Temple's bound as a function of the coupling for a linear rotor in an axial field

(a) A linear rotor has H = L² + V with V = gP and P = −2 cos θ + cos³θ, in units of its rotational constant. E₀ is its lowest energy. Enclose E₀ by explicit functions of a small g ≥ 0.
(b) As in (a), with P = −4 cos θ + cos³θ.

Bounds are rounded outwards (lower ones down, upper ones up). Percentage gaps come from the rounded numbers as printed.

(a) The ground state has no node, so work among functions of θ alone. Here ∇²ψ = ψ″ + ψ′ cot θ, with weight sin θ. Put c = cos θ ∈ [−1, 1].

At g = 0, φ = 1 has energy 0 and the next level is 2. As
  P + 7/6 = c³ − 2c + 7/6 = (c − 3/4)²(c + 3/2) + (31/96 − 5c/16) ≥ 0
the next level stays at or above 2 − 7g/6. Averaging over the normalized measure, ⟨cⁿ⁺²⟩/⟨cⁿ⟩ = (n + 1)/(n + 3) and odd moments vanish, so ⟨c²⟩ = 1/3, ⟨c⁴⟩ = 1/5, ⟨c⁶⟩ = 1/7, ⟨c⁸⟩ = 1/9, ⟨c¹⁰⟩ = 1/11 and ⟨c¹²⟩ = 1/13. Then
  ⟨P⟩ = ⟨c³ − 2c⟩ = 0
  ⟨P²⟩ = ⟨c⁶ − 4c⁴ + 4c²⟩ = 1/7 − 4/5 + 4/3 = 71/105
so for g < 12/7, Temple's inequality puts E₀ between η = 0 and η − (71/105)g²/(2 − 7g/6).

The state ψ = (1 + gh)φ with h = 3c/4 − c³/12 has ⟨h⟩ = 0 and cancels the first order, leaving (H − η)ψ = g²Rφ with R = Ph = −c⁶/12 + 11c⁴/12 − 3c²/2. Here
  ⟨h²⟩ = ⟨c⁶/144 − c⁴/8 + 9c²/16⟩ = 1/1008 − 1/40 + 3/16 = 103/630
  ⟨R⟩ = ⟨−c⁶/12 + 11c⁴/12 − 3c²/2⟩ = −1/84 + 11/60 − 1/2 = −23/70
  ⟨hR⟩ = ⟨c⁹/144 − 5c⁷/36 + 13c⁵/16 − 9c³/8⟩ = 0
  ⟨R²⟩ = ⟨c¹²/144 − 11c¹⁰/72 + 157c⁸/144 − 11c⁶/4 + 9c⁴/4⟩ = 1/1872 − 1/72 + 157/1296 − 11/28 + 9/20 = 12157/73710
So the squared norm is N = 1 + 103g²/630, and the form of H − η is q = −23g²/70. With Δ = 2 − 7g/6, Temple's inequality reads (Δq − g⁴⟨R²⟩)/(ΔN − q) ≤ E₀ − η ≤ q/N while ΔN > q, that is
  (−23g²/35 + 23g³/60 − 12157g⁴/73710)/(2 − 7g/6 + 59g²/90 − 103g³/540) ≤ E₀ − η ≤ (−23g²/70)/(1 + 103g²/630)
Both sides start with the second-order term −23g²/70.

At three couplings, the last bounds on E₀ and their gap as a share of the second-order term are
g | lower | upper | numerical (uncertified) | size of that term | gap
1/6 | −0.0091101 | −0.0090857 | −0.0090928 | 0.00913 | 0.27%
1/2 | −0.08138 | −0.07891 | −0.07954 | 0.0821 | 3.0%
1 | −0.338 | −0.282 | −0.293 | 0.329 | 17%

(b) At g = 0, φ = 1 has energy 0 and the next level is 2. As
  P + 3 = c³ − 4c + 3 = (1 − c)[(1 − c)(c + 2) + 1] ≥ 0
the next level stays at or above 2 − 3g. Averaging over the normalized measure, ⟨cⁿ⁺²⟩/⟨cⁿ⟩ = (n + 1)/(n + 3) and odd moments vanish, so ⟨c²⟩ = 1/3, ⟨c⁴⟩ = 1/5, ⟨c⁶⟩ = 1/7, ⟨c⁸⟩ = 1/9, ⟨c¹⁰⟩ = 1/11 and ⟨c¹²⟩ = 1/13. Then
  ⟨P⟩ = ⟨c³ − 4c⟩ = 0
  ⟨P²⟩ = ⟨c⁶ − 8c⁴ + 16c²⟩ = 1/7 − 8/5 + 16/3 = 407/105
so for g < 2/3, Temple's inequality puts E₀ between η = 0 and η − (407/105)g²/(2 − 3g).

The state ψ = (1 + gh)φ with h = 7c/4 − c³/12 has ⟨h⟩ = 0 and cancels the first order, leaving (H − η)ψ = g²Rφ with R = Ph = −c⁶/12 + 25c⁴/12 − 7c². Here
  ⟨h²⟩ = ⟨c⁶/144 − 7c⁴/24 + 49c²/16⟩ = 1/1008 − 7/120 + 49/48 = 607/630
  ⟨R⟩ = ⟨−c⁶/12 + 25c⁴/12 − 7c²⟩ = −1/84 + 5/12 − 7/3 = −27/14
  ⟨hR⟩ = ⟨c⁹/144 − 23c⁷/72 + 203c⁵/48 − 49c³/4⟩ = 0
  ⟨R²⟩ = ⟨c¹²/144 − 25c¹⁰/72 + 793c⁸/144 − 175c⁶/6 + 49c⁴⟩ = 1/1872 − 25/792 + 793/1296 − 25/6 + 49/5 = 719789/115830
So the squared norm is N = 1 + 607g²/630, and the form of H − η is q = −27g²/14. With Δ = 2 − 3g, Temple's inequality reads (Δq − g⁴⟨R²⟩)/(ΔN − q) ≤ E₀ − η ≤ q/N while ΔN > q, that is
  (−27g²/7 + 81g³/14 − 719789g⁴/115830)/(2 − 3g + 347g²/90 − 607g³/210) ≤ E₀ − η ≤ (−27g²/14)/(1 + 607g²/630)
Both sides start with the second-order term −27g²/14.

At three couplings, the last bounds on E₀ and their gap as a share of the second-order term are
g | lower | upper | numerical (uncertified) | size of that term | gap
1/15 | −0.0085622 | −0.0085348 | −0.0085431 | 0.00857 | 0.32%
1/6 | −0.05343 | −0.05217 | −0.05250 | 0.0536 | 2.4%
1/3 | −0.2203 | −0.1935 | −0.1991 | 0.214 | 13%